Handy–Bessis bounds for the potential 3/r − 0.1r³ + 0.25r⁴ (three dimensions, ℓ = 2)

A particle in three dimensions has H = ½p² + V(r), with V = 3/r − 0.1r³ + 0.25r⁴ and ħ = m = 1. Its angular momentum is ℓ = 2. Bound the lowest level of this sector, E₀.

Bounds, including derived ones, are rounded outwards (lower ones down, upper ones up). Widths come from the printed numbers.

The reduced radial function u obeys −0.5u″ + Uu = Eu, with U = 3r⁻² + 3r⁻¹ − 0.1r³ + 0.25r⁴, and vanishes at the origin like r³. The lowest state has no node, so μₜ = ∫rᵗ Gu dr, with G = r³, are the moments of a positive measure. For a test function Gh, (H − E)Gh = GR with
  R = −0.5h″ − 3r⁻¹h′ + (0.25r⁴ − 0.1r³ + 3r⁻¹ − E)h.
At E = E₀, ∫GRu dr = 0. Taking h = rᵗ gives
  0.25μₜ₊₄ − 0.1μₜ₊₃ − Eμₜ + 3μₜ₋₁ − 0.5t(t + 5)μₜ₋₂ = 0
With μ₀ = 1, in terms of E, μ₁, μ₋₁, μ₂ and μ₃,
  μ₄ = 4E − 12μ₋₁ + 0.4μ₃
  μ₅ = −12 + 1.6E + 4Eμ₁ + 7.2μ₋₁ + 0.16μ₃
  μ₆ = 23.2 + 0.64E − 12μ₁ + 1.6Eμ₁ + 2.88μ₋₁ + 4Eμ₂ + 0.064μ₃
  μ₇ = (5800 + 160E + 27000μ₁ + 400Eμ₁ + 720μ₋₁ − 7500μ₂ + 1000Eμ₂ + 16μ₃ + 2500Eμ₃)/625

Their Hankel matrix must be positive, also when weighted by r⁻¹. For instance,
  μ₂μ₄ − μ₃² = 4Eμ₂ + 0.4μ₂μ₃ − 12μ₂μ₋₁ − μ₃² ≥ 0
  μ₃μ₅ − μ₄² = −16E² − 12μ₃ − 1.6Eμ₃ + 96Eμ₋₁ + 4Eμ₁μ₃ + 16.8μ₃μ₋₁ − 144μ₋₁² ≥ 0
Where that fails, some h has R > 0, which the integral above forbids at E₀. At E = 5,
  h = r² − 5r + 6.6
  h′ = 2r − 5
  h″ = 2
  R = 0.25r⁶ − 1.35r⁵ + 2.15r⁴ − 0.66r³ − 5r² + 28r − 55 + 34.8r⁻¹
R is positive for r > 0, with minimum 0.18 at r ≈ 1.59. As h > 0 too, the local energy E + R/h exceeds E, and E₀ > 5 (Barta).
At E = 7,
  h = r⁴ − 8r³ + 21r² − 16.8r − 3.2
  h′ = 4r³ − 24r² + 42r − 16.8
  h″ = 12r² − 48r + 42
  R = 0.25r⁸ − 2.1r⁷ + 6.05r⁶ − 6.3r⁵ − 6.12r⁴ + 59.32r³ − 189r² + 276.6r − 175 + 40.8r⁻¹
R is positive for r > 0, with minimum 0.024 at r ≈ 2.04. Here h changes sign at r ≈ 2.38. Kept only where h < 0, so that hR < 0, the test function is a trial state of energy below E, so E₀ < 7.
The table has the best bounds found as more moments are used, each with an exactly checked h. Diagonalization guides the search for E. The interval's width is relative to the first excitation energy in this sector, E₁ − E₀ ≈ 3.79.

moments up to | matrix size | E₀ | width | seconds
r⁴ | 3 | ≥ 2.7 | — | 0.03
r⁶ | 4 | ≥ 5.3 | — | 0.03
r⁸ | 5 | [5.4, 6.9] | 0.40 | 0.04
r¹⁰ | 6 | [5.90, 6.24] | 0.090 | 0.05
r¹² | 7 | [6.012, 6.085] | 0.019 | 0.07
r¹⁴ | 8 | [6.033, 6.047] | 0.0037 | 0.06
r¹⁶ | 9 | [6.0407, 6.0434] | 7.1×10⁻⁴ | 0.09
r²⁰ | 11 | [6.041611, 6.04173] | 3.1×10⁻⁵ | 0.1
r²⁴ | 13 | [6.0416342, 6.0416389] | 1.2×10⁻⁶ | 0.2
r²⁸ | 15 | [6.04163492, 6.04163510] | 4.7×10⁻⁸ | 0.2

With moments up to r¹⁰: without the matrix weighted by r⁻¹, only E₀ ≥ 2.0 is found. Any positive factor may multiply both the measure and the test function, which changes the recursion. With moments up to r¹⁰, and factors scaled to the diagonalized state's size:

factor | E₀ | width
exp(−r) | [5.96, 6.21] | 0.066
exp(−2r) | [5.88, 6.090] | 0.055
exp(−6r) | [5.83, 6.7] | 0.23
exp(−0.3r²) | [6.009, 6.090] | 0.021
exp(−0.7r²) | [6.034, 6.061] | 0.0071
exp(−2r²) | [−14.4, 6.9] | 5.6

With the factor exp(−0.7r²),
  R = −0.5h″ + (1.4r − 3r⁻¹)h′ + (0.25r⁴ − 0.1r³ − 0.98r² + 4.9 + 3r⁻¹ − E)h
  0.25μₜ₊₄ − 0.1μₜ₊₃ − 0.98μₜ₊₂ + [0.7(2t + 7) − E]μₜ + 3μₜ₋₁ − 0.5t(t + 5)μₜ₋₂ = 0
At E = 6.032,
  h = r⁶ − 6r⁵ + 11.5r⁴ − 12r³ + 11.7r² + 8.8r + 12.9
  h′ = 6r⁵ − 30r⁴ + 46r³ − 36r² + 23.4r + 8.8
  h″ = 30r⁴ − 120r³ + 138r² − 72r + 23.4
  R = 0.25r¹⁰ − 1.6r⁹ + 2.495r⁸ + 1.73r⁷ + 0.123r⁶ − 19.418r⁵ − 8.739r⁴ + 137.77r³ − 236.1264r² + 181.4584r − 70.1028 + 12.3r⁻¹
R is positive for r > 0, with minimum 0.035 at r ≈ 1.71. Also h > 0, so E₀ > 6.032.
At E = 6.07,
  h = r⁶ − 13r⁵ + 62r⁴ − 130r³ + 134r² − 96r − 1.5
  h′ = 6r⁵ − 65r⁴ + 248r³ − 390r² + 268r − 96
  h″ = 30r⁴ − 260r³ + 744r² − 780r + 268
  R = 0.25r¹⁰ − 3.35r⁹ + 15.82r⁸ − 25.96r⁷ − 7.03r⁶ + 17.21r⁵ + 80.565r⁴ + 211.33r³ − 1286.11r² + 1939.92r − 1224.245 + 283.5r⁻¹
R is positive for r > 0, with minimum 0.12 at r ≈ 1.47. Here h changes sign at r ≈ 3.02, so E₀ < 6.07.

moments up to | E₀ with this factor | width | seconds
r⁴ | ≥ 5.4 | — | 0.02
r⁶ | [5.63, 6.40] | 0.20 | 0.04
r⁸ | [5.95, 6.13] | 0.047 | 0.04
r¹⁰ | [6.034, 6.061] | 0.0071 | 0.05
r¹² | [6.0384, 6.0422] | 0.0010 | 0.08
r¹⁴ | [6.04156, 6.04210] | 1.4×10⁻⁴ | 0.1
r¹⁶ | [6.04157, 6.041652] | 2.2×10⁻⁵ | 0.1
r²⁰ | [6.0416344, 6.0416359] | 4.0×10⁻⁷ | 0.2
r²⁴ | [6.04163494, 6.04163498] | 1.1×10⁻⁸ | 0.2

E₀ is concave in the coefficient of r³ in V, with slope ⟨r³⟩. The same method gives E₀ ≥ 5.902988 at −0.13 and E₀ ≥ 6.1760612 at −0.07. The chords to E₀ ≤ 6.04163498 at −0.1 put ⟨r³⟩ in [4.48, 4.63], and diagonalization gives 4.55.

Let E* be the lowest level for ℓ = 3. With test functions r⁴ exp(−0.7r²) h,
  R = −0.5h″ + (1.4r − 4r⁻¹)h′ + (0.25r⁴ − 0.1r³ − 0.98r² + 6.3 + 3r⁻¹ − E)h
  0.25μₜ₊₄ − 0.1μₜ₊₃ − 0.98μₜ₊₂ + [0.7(2t + 9) − E]μₜ + 3μₜ₋₁ − 0.5t(t + 7)μₜ₋₂ = 0
  μ₄ = −25.2 + 4E − 12μ₋₁ + 3.92μ₂ + 0.4μ₃
  μ₅ = −22.08 + 1.6E − 30.8μ₁ + 4Eμ₁ + 11.2μ₋₁ + 1.568μ₂ + 4.08μ₃
  μ₆ = (−44760 + 10200E − 15200μ₁ + 1000Eμ₁ − 26600μ₋₁ − 12754μ₂ + 2500Eμ₂ + 2000μ₃)/625
At E = 7.3,
  h = r⁴ − 7.5r³ + 18r² − 16.2r + 9.7
  h′ = 4r³ − 22.5r² + 36r − 16.2
  h″ = 12r² − 45r + 36
  R = 0.25r⁸ − 1.975r⁷ + 4.27r⁶ + 1.5r⁵ − 8.995r⁴ − 6.094r³ − 21.606r² + 160.02r − 220.3 + 93.9r⁻¹
R is positive for r > 0, with minimum 0.071 at r ≈ 1.97. Also h > 0, so E* > 7.3.
At E = 7.6,
  h = r² − 3.3r + 1
  h′ = 2r − 3.3
  h″ = 2
  R = 0.25r⁶ − 0.925r⁵ − 0.4r⁴ + 3.134r³ + 0.52r² + 2.67r − 20.2 + 16.2r⁻¹
R is positive for r > 0, with minimum 0.097 at r ≈ 1.38. Here h changes sign at r ≈ 0.338 and 2.96, so E* < 7.6.
Moments up to r²⁴ put E* in [7.36246914, 7.36246917], and E* − E₀ in [1.32083416, 1.32083423].